The dipole moment μ_x of 2-pyrrolidone from energy bounds alone

2-Pyrrolidone, C₄H₇NO, has the SMILES O=C1CCCN1, whose order numbers its heavy atoms. The conformer taken has these (x, y, z) in Å: O1 (−0.01, 0.01, −2.60), C2 (−0.01, 0.04, −1.39), C3 (0.12, −1.15, −0.42), C4 (−0.24, −0.57, 0.96), C5 (0.09, 0.94, 0.82), N6 (−0.10, 1.16, −0.61), H on C3 (−0.51, −1.98, −0.74), H on C3 (1.16, −1.50, −0.46), H on C4 (−1.31, −0.70, 1.15), H on C4 (0.31, −1.03, 1.78), H on C5 (1.12, 1.16, 1.13), H on C5 (−0.59, 1.56, 1.42), H on N6 (−0.03, 2.08, −1.04). Ĥ is the Coulomb Hamiltonian of 34 electrons (12 more are frozen) in 18 orbitals: 7a² 8a² 9a² 10a² 11a² 12a² 13a² 14a² 15a² 16a² 17a² 18a² 19a² 20a² 21a² 22a² 23a² of Hartree–Fock (RHF) in cc-pVDZ, and the lowest of the 14 virtual combinations closest to the STO-3G space. Its rounded integrals define a finite-basis problem, not the continuum one. Energies are in mEh, with totals counted from E(RHF) = −284.901 Eh. The Fock levels are 7a −1375 (57% on O1), 8a −1244 (41% on N6), 9a −1055 (28% on C4), 10a −970 (26% on C5), 11a −832 (32% on H), 12a −784 (36% on N6), 13a −685 (22% on C5), 14a −672 (23% on H), 15a −617 (30% on O1), 16a −585 (41% on H), 17a −569 (35% on O1), 18a −556, 19a −549 (35% on C4), 20a −502 (32% on C4), 21a −480 (39% on H), 22a −404 (64% on O1), 23a −385 (54% on N6) and 24a 290 (59% on C2). Percentages are uncertified weights of orbitals on atoms (all H together) and, below, of vectors in excitations i → a of the RHF determinant (only the largest are listed).

ψ is the lowest of 171 ¹A states (in C₁), and A is the dipole moment μ_x, Σqx over all charges q, about the centre of nuclear charge (in D). Operators are projected on these states. Enclose ⟨A⟩ in ψ from the concavity of the lowest energy of Ĥ + λA, using a sharp floor under the second level and these trial states, found anew at each λ in fixed orbitals: Ritz vectors in the Hartree–Fock determinant's Krylov spaces. Bounds are rounded outwards. Widths are taken from the printed bounds; other table entries, intermediate steps and diagnostics use unrounded values.

As exceptions, the worked example's bounds on ⟨A⟩, its δ, each λ* and ratios quoted in the text come from the printed numbers. The Ritz bound U is rounded up, and Temple's L down.

Shell by shell, RHF gives 0.351 (frozen electrons) − 2×0.026 (7a) + 2×0.073 (8a) + 2×0.177 (9a) − 2×0.317 (10a) + 2×0.284 (11a) − 2×0.075 (12a) − 2×0.719 (13a) + 2×0.508 (14a) + 2×0.179 (15a) − 2×1.310 (16a) − 2×0.208 (17a) + 2×1.032 (18a) + 2×0.058 (19a) + 2×0.330 (20a) − 2×0.003 (21a) − 2×0.092 (22a) + 2×0.087 (23a) ≈ 0.31. A's spectrum lies between A₋ = −9.2 and A₊ = 8.6. With ψ as a trial state, the lowest ¹A level of Ĥ + λ(A − 0.3) obeys E₀(λ) ≤ E₀(0) + λ(⟨A⟩ − 0.3). So ⟨A⟩ is enclosed by a Ritz bound U ≥ E₀(0) and Temple's L = E − σ²/(β − E) ≤ E₀(±λ), where E and σ are a trial state's mean energy and spread. β is the second level (at λ = 0, 81% 22a → 24a) rounded down, and is proved by an untimed Cholesky factorization after lifting the lowest state. λ is in mEh per D.

Krylov 4 (4 functions) has U = −19.992. At λ = 10, L = −20.7698 − 13.913²/(256 + 20.7698) ≈ −21.470, so ⟨A⟩ ≥ 0.3 + (−21.470 + 19.992)/10 ≈ 0.15. At λ = −10, L = −20.7492 − 13.696²/(257 + 20.7492) ≈ −21.425, so ⟨A⟩ ≤ 0.3 + (−19.992 + 21.425)/10 ≈ 0.45.
λ | E | σ | β | L | ⟨A⟩
−50 | −39.898 | 21.0 | 249 | −41.422 | ≤ 0.73
−20 | −23.079 | 14.8 | 256 | −23.864 | ≤ 0.50
−10 | −20.749 | 13.7 | 257 | −21.425 | ≤ 0.45
−5 | −20.177 | 13.4 | 257 | −20.830 | ≤ 0.47
−2 | −20.020 | 13.4 | 257 | −20.669 | ≤ 0.64
0 | −19.993 | 13.4 | 257 | −20.644 | –
2 | −20.027 | 13.5 | 257 | −20.682 | ≥ −0.05
5 | −20.192 | 13.6 | 257 | −20.860 | ≥ 0.12
10 | −20.770 | 13.9 | 256 | −21.470 | ≥ 0.15
20 | −23.040 | 14.7 | 255 | −23.822 | ≥ 0.10
50 | −38.339 | 18.0 | 245 | −39.487 | ≥ −0.09

Summed over excited states, the uncertified curvature −E₀″(0) is χ = 2×0.875²/527 (44% 15a → 24a) + 2×0.823²/673 (81% 16a → 24a) + 2×1.17²/683 (36% 13a → 24a) + 2×1.21²/780 (76% 12a → 24a) + … ≈ 0.0155. If the uncertainty δ = U − L(0) = 0.652 and χ stayed constant, ±λ would give a width of 2δ/λ + χλ, which is least, 0.28, at λ* = √(1.304/0.0155) ≈ 9.2. Of the actual 0.30, rounding aside, about 53% comes from curvature, 36% from the errors of L and the rest from the error of U.

For each trial space, trying round λ in a range set by λ*, the excitation gap and A's spread, and with the width in units of 0.0137, the distance from RHF's 0.3121 to the uncertified true 0.2984:
trial | dimension | ms each | δ | λ* | best λ tried | lower | upper | width
RHF | 1 | <0.1 | 93 | 110 | ±50 | −2.8 | 3.4 | 450
Krylov 2 | 2 | 0.3 | 15 | 44 | ±50 | −0.7 | 1.4 | 150
Krylov 4 | 4 | 0.5 | 0.65 | 9.2 | ±10 | 0.15 | 0.45 | 22
Krylov 6 | 6 | 0.6 | 0.018 | 1.5 | ±2 | 0.274 | 0.324 | 3.6
Krylov 8 | 8 | 0.8 | 0.0014 | 0.43 | ±0.5 | 0.291 | 0.306 | 1.1

From Krylov 4 to Krylov 8, δ shrinks 460-fold and the width 20-fold. The RHF value, 0.3121, is first excluded by Krylov 8, and that proves that correlation in this space lowers ⟨A⟩ by 0.006 to 0.022 D. ⟨A⟩ is positive, as Krylov 4 is the first to prove. Of the uncertified shift, −0.0137, changes of occupation (chiefly 18a −0.010, 21a −0.008, 22a −0.002, 23a −0.012 and 24a +0.038) supply −0.0131. The other −0.0006 is off-diagonal, A_pq times the density matrix, with its largest terms from 21a–24a (2×0.247×(−0.0292) ≈ −0.014), 18a–21a (2×0.682×0.00884 ≈ 0.012) and 14a–24a (2×0.557×0.00655 ≈ 0.0073).

Varying O1–C2 (moving its two sides rigidly), with new orbitals but λ kept near its best value above, Krylov 8 gives:
O1–C2 | RHF value | β − U | δ | λ | lower | upper
1.10 Å | 0.303 | 324 | 0.00039 | ±0.2 | 0.2885 | 0.2954
1.21 Å | 0.312 | 277 | 0.0014 | ±0.5 | 0.291 | 0.306
1.40 Å | 0.324 | 228 | 0.0057 | ±1 | 0.290 | 0.320
1.60 Å | 0.33 | 234 | 0.0039 | ±0.5 | 0.289 | 0.315
1.90 Å | 0.327 | 241 | 0.0022 | ±0.5 | 0.278 | 0.300